An exotic atom with one τ⁻, two K⁻ and three π⁻ around a charge 6

One τ⁻, two K⁻ and three π⁻, with masses rounded to 13, 7/2 and 1, move in the continuum around a fixed point charge, with Coulomb forces alone: H = Σ (pᵢ²/(2mᵢ) − 6/rᵢ) + Σ 1/rᵢⱼ. The K⁻ are bosons. The π⁻ are bosons. Bound the lowest energy E.

Final and intermediate bounds are rounded outwards (lower ones down, upper ones up). Gaps come from the printed bounds.

1. No repulsion. The 1s orbitals have exponents 78, 21 and 6 and energies −234, −63 and −18, so E ≥ −234 − 2·63 − 3·18 = −414.

2. Pair projections. By Cauchy–Schwarz, 1/rᵢⱼ is at least 1/⟨rᵢⱼ⟩ times the projector on both being in 1s. For 1s exponents a and b, ⟨r⟩ = 3/(2a) + 3/(2b) − (3a² + 7ab + 3b²)/(2(a + b)³). With lengths in units of 1/6:
τ⁻K⁻: ⟨r⟩ = 3/26 + 3/7 − (3·13² + 7·13·(7/2) + 3·(7/2)²)/(2·(33/2)³) ≤ 0.4480, and 6/0.4480 ≥ 13.39
τ⁻π⁻: ⟨r⟩ = 3/26 + 3/2 − (3·13² + 7·13 + 3·1²)/(2·14³) ≤ 1.506, and 6/1.506 ≥ 3.98
K⁻K⁻: ⟨r⟩ = 35/(16·(7/2)) = 0.625, and 6/0.625 = 9.6
K⁻π⁻: ⟨r⟩ = 3/7 + 3/2 − (3·(7/2)² + 7·(7/2) + 3·1²)/(2·(9/2)³) ≤ 1.577, and 6/1.577 ≥ 3.80
π⁻π⁻: ⟨r⟩ = 35/16 ≤ 2.188, and 6/2.188 ≥ 2.74
Leaving 1s costs at least 175.5 for τ⁻, 47.2 for K⁻ and 13.5 for π⁻. The projectors commute, so it's enough to list the extra energy by how many of each species stay in 1s:
(1, 2, 3): 2·13.39 + 3·3.98 + 9.6 + 6·3.80 + 3·2.74 = 79.34
(1, 2, 2): 13.5 + 2·13.39 + 2·3.98 + 9.6 + 4·3.80 + 2.74 = 75.78
(1, 2, 1): 2·13.5 + 2·13.39 + 3.98 + 9.6 + 2·3.80 = 74.96
(1, 2, 0): 3·13.5 + 2·13.39 + 9.6 = 76.88
(1, 1, 3): 47.2 + 13.39 + 3·3.98 + 3·3.80 + 3·2.74 = 92.15
(1, 1, 2): 47.2 + 13.5 + 13.39 + 2·3.98 + 2·3.80 + 2.74 = 92.39
(1, 1, 1): 47.2 + 2·13.5 + 13.39 + 3.98 + 3.80 = 95.37
(0, 2, 3): 175.5 + 9.6 + 6·3.80 + 3·2.74 = 216.12
In all other cases the excitations alone cost more than the first row. The least is at (1, 2, 1), so E ≥ −414 + 74.96 ≥ −339.1.

3. A trial state. The orbital e^(−ar) has ⟨p²⟩ = a² and ⟨1/r⟩ = a, and repels e^(−br) by ab(a² + 3ab + b²)/(a + b)³. Use e^(−77r) for τ⁻, e^(−17r) for K⁻ and e^(−2.6r) for π⁻.
τ⁻: 77²/26 − 6·77 ≤ −233.9
K⁻: 17²/7 − 6·17 ≤ −60.7
π⁻: 2.6²/2 − 6·2.6 ≤ −12.2
τ⁻K⁻: ⟨1/r⟩ = 77·17·(77² + 3·77·17 + 17²)/94³ ≤ 15.99
τ⁻π⁻: ⟨1/r⟩ = 77·2.6·(77² + 3·77·2.6 + 2.6²)/79.6³ ≤ 2.60
K⁻K⁻: ⟨1/r⟩ = 5·17/8 ≤ 10.63
K⁻π⁻: ⟨1/r⟩ = 17·2.6·(17² + 3·17·2.6 + 2.6²)/19.6³ ≤ 2.52
π⁻π⁻: ⟨1/r⟩ = 5·2.6/8 ≤ 1.63
E ≤ −233.9 − 2·60.7 − 3·12.2 + 2·15.99 + 3·2.60 + 10.63 + 6·2.52 + 3·1.63 ≤ −321.4.

Result: −339.1 ≤ E ≤ −321.4. The gap is 19.1% of the trial energy's rise above step 1, 92.6. The trial orbitals correspond to charges of about 5.92 for τ⁻, 4.86 for K⁻ and 2.60 for π⁻. Step 2 is limited by the escape of two π⁻ from 1s, which saves 4.38 against (1, 2, 3).

Second case. One τ⁻, two K⁻ and three π⁻, with masses rounded to 13, 7/2 and 1, move in the continuum around a fixed point charge, with Coulomb forces alone: H = Σ (pᵢ²/(2mᵢ) − 7/rᵢ) + Σ 1/rᵢⱼ.

1. No repulsion. The 1s orbitals have exponents 91, 49/2 and 7 and energies −637/2, −343/4 and −49/2, so E ≥ −637/2 − 2·(343/4) − 3·(49/2) = −563.5.

2. Pair projections. With lengths in units of 1/7:
τ⁻K⁻: ⟨r⟩ = 3/26 + 3/7 − (3·13² + 7·13·(7/2) + 3·(7/2)²)/(2·(33/2)³) ≤ 0.4480, and 7/0.4480 ≥ 15.62
τ⁻π⁻: ⟨r⟩ = 3/26 + 3/2 − (3·13² + 7·13 + 3·1²)/(2·14³) ≤ 1.506, and 7/1.506 ≥ 4.64
K⁻K⁻: ⟨r⟩ = 35/(16·(7/2)) = 0.625, and 7/0.625 = 11.2
K⁻π⁻: ⟨r⟩ = 3/7 + 3/2 − (3·(7/2)² + 7·(7/2) + 3·1²)/(2·(9/2)³) ≤ 1.577, and 7/1.577 ≥ 4.43
π⁻π⁻: ⟨r⟩ = 35/16 ≤ 2.188, and 7/2.188 ≥ 3.19
Leaving 1s costs at least 238.8 for τ⁻, 64.3 for K⁻ and 18.3 for π⁻.
(1, 2, 3): 2·15.62 + 3·4.64 + 11.2 + 6·4.43 + 3·3.19 = 92.51
(1, 2, 2): 18.3 + 2·15.62 + 2·4.64 + 11.2 + 4·4.43 + 3.19 = 90.93
(1, 2, 1): 2·18.3 + 2·15.62 + 4.64 + 11.2 + 2·4.43 = 92.54
(1, 2, 0): 3·18.3 + 2·15.62 + 11.2 = 97.34
(1, 1, 3): 64.3 + 15.62 + 3·4.64 + 3·4.43 + 3·3.19 = 116.7
(1, 1, 2): 64.3 + 18.3 + 15.62 + 2·4.64 + 2·4.43 + 3.19 = 119.55
(0, 2, 3): 238.8 + 11.2 + 6·4.43 + 3·3.19 = 286.15
In all other cases the excitations alone cost more than the first row. The least is at (1, 2, 2), so E ≥ −1127/2 + 90.93 ≥ −472.6.

3. A trial state. Use e^(−90r) for τ⁻, e^(−20r) for K⁻ and e^(−4r) for π⁻.
τ⁻: 90²/26 − 7·90 ≤ −318.4
K⁻: 20²/7 − 7·20 ≤ −82.8
π⁻: 4²/2 − 7·4 = −20
τ⁻K⁻: ⟨1/r⟩ = 90·20·(90² + 3·90·20 + 20²)/110³ ≤ 18.80
τ⁻π⁻: ⟨1/r⟩ = 90·4·(90² + 3·90·4 + 4²)/94³ ≤ 3.99
K⁻K⁻: ⟨1/r⟩ = 5·20/8 = 12.5
K⁻π⁻: ⟨1/r⟩ = 20·4·(20² + 3·20·4 + 4²)/24³ ≤ 3.80
π⁻π⁻: ⟨1/r⟩ = 5·4/8 = 2.5
E ≤ −318.4 − 2·82.8 − 3·20 + 2·18.80 + 3·3.99 + 12.5 + 6·3.80 + 3·2.5 ≤ −451.6.

Result: −472.6 ≤ E ≤ −451.6. The gap is 18.8% of the trial energy's rise above step 1, 111.9. The trial orbitals correspond to charges of about 6.92 for τ⁻, 5.71 for K⁻ and 4.00 for π⁻. Step 2 is limited by the escape of one π⁻ from 1s, which saves 1.58 against (1, 2, 3).

Third case. One τ⁻, two K⁻ and three π⁻, with masses rounded to 13, 7/2 and 1, move in the continuum around a fixed point charge, with Coulomb forces alone: H = Σ (pᵢ²/(2mᵢ) − 10/rᵢ) + Σ 1/rᵢⱼ.

1. No repulsion. The 1s orbitals have exponents 130, 35 and 10 and energies −650, −175 and −50, so E ≥ −650 − 2·175 − 3·50 = −1150.

2. Pair projections. With lengths in units of 1/10:
τ⁻K⁻: ⟨r⟩ = 3/26 + 3/7 − (3·13² + 7·13·(7/2) + 3·(7/2)²)/(2·(33/2)³) ≤ 0.4480, and 10/0.4480 ≥ 22.32
τ⁻π⁻: ⟨r⟩ = 3/26 + 3/2 − (3·13² + 7·13 + 3·1²)/(2·14³) ≤ 1.506, and 10/1.506 ≥ 6.64
K⁻K⁻: ⟨r⟩ = 35/(16·(7/2)) = 0.625, and 10/0.625 = 16
K⁻π⁻: ⟨r⟩ = 3/7 + 3/2 − (3·(7/2)² + 7·(7/2) + 3·1²)/(2·(9/2)³) ≤ 1.577, and 10/1.577 ≥ 6.34
π⁻π⁻: ⟨r⟩ = 35/16 ≤ 2.188, and 10/2.188 ≥ 4.57
Leaving 1s costs at least 487.5 for τ⁻, 131.2 for K⁻ and 37.5 for π⁻.
(1, 2, 3): 2·22.32 + 3·6.64 + 16 + 6·6.34 + 3·4.57 = 132.31
(1, 2, 2): 37.5 + 2·22.32 + 2·6.64 + 16 + 4·6.34 + 4.57 = 141.35
(1, 2, 1): 2·37.5 + 2·22.32 + 6.64 + 16 + 2·6.34 = 154.96
(1, 2, 0): 3·37.5 + 2·22.32 + 16 = 173.14
(1, 1, 3): 131.2 + 22.32 + 3·6.64 + 3·6.34 + 3·4.57 = 206.17
(0, 2, 3): 487.5 + 16 + 6·6.34 + 3·4.57 = 555.25
In all other cases the excitations alone cost more than the first row. The least is at (1, 2, 3), so E ≥ −1150 + 132.31 ≥ −1017.7.

3. A trial state. Use e^(−130r) for τ⁻, e^(−30r) for K⁻ and e^(−7r) for π⁻.
τ⁻: 130²/26 − 10·130 = −650
K⁻: 30²/7 − 10·30 ≤ −171.4
π⁻: 7²/2 − 10·7 = −45.5
τ⁻K⁻: ⟨1/r⟩ = 130·30·(130² + 3·130·30 + 30²)/160³ ≤ 28.09
τ⁻π⁻: ⟨1/r⟩ = 130·7·(130² + 3·130·7 + 7²)/137³ ≤ 6.97
K⁻K⁻: ⟨1/r⟩ = 5·30/8 = 18.75
K⁻π⁻: ⟨1/r⟩ = 30·7·(30² + 3·30·7 + 7²)/37³ ≤ 6.55
π⁻π⁻: ⟨1/r⟩ = 5·7/8 ≤ 4.38
E ≤ −650 − 2·171.4 − 3·45.5 + 2·28.09 + 3·6.97 + 18.75 + 6·6.55 + 3·4.38 ≤ −981.0.

Result: −1017.7 ≤ E ≤ −981.0. The gap is 21.7% of the trial energy's rise above step 1, 169. The trial orbitals correspond to charges of about 10.0 for τ⁻, 8.57 for K⁻ and 7.00 for π⁻.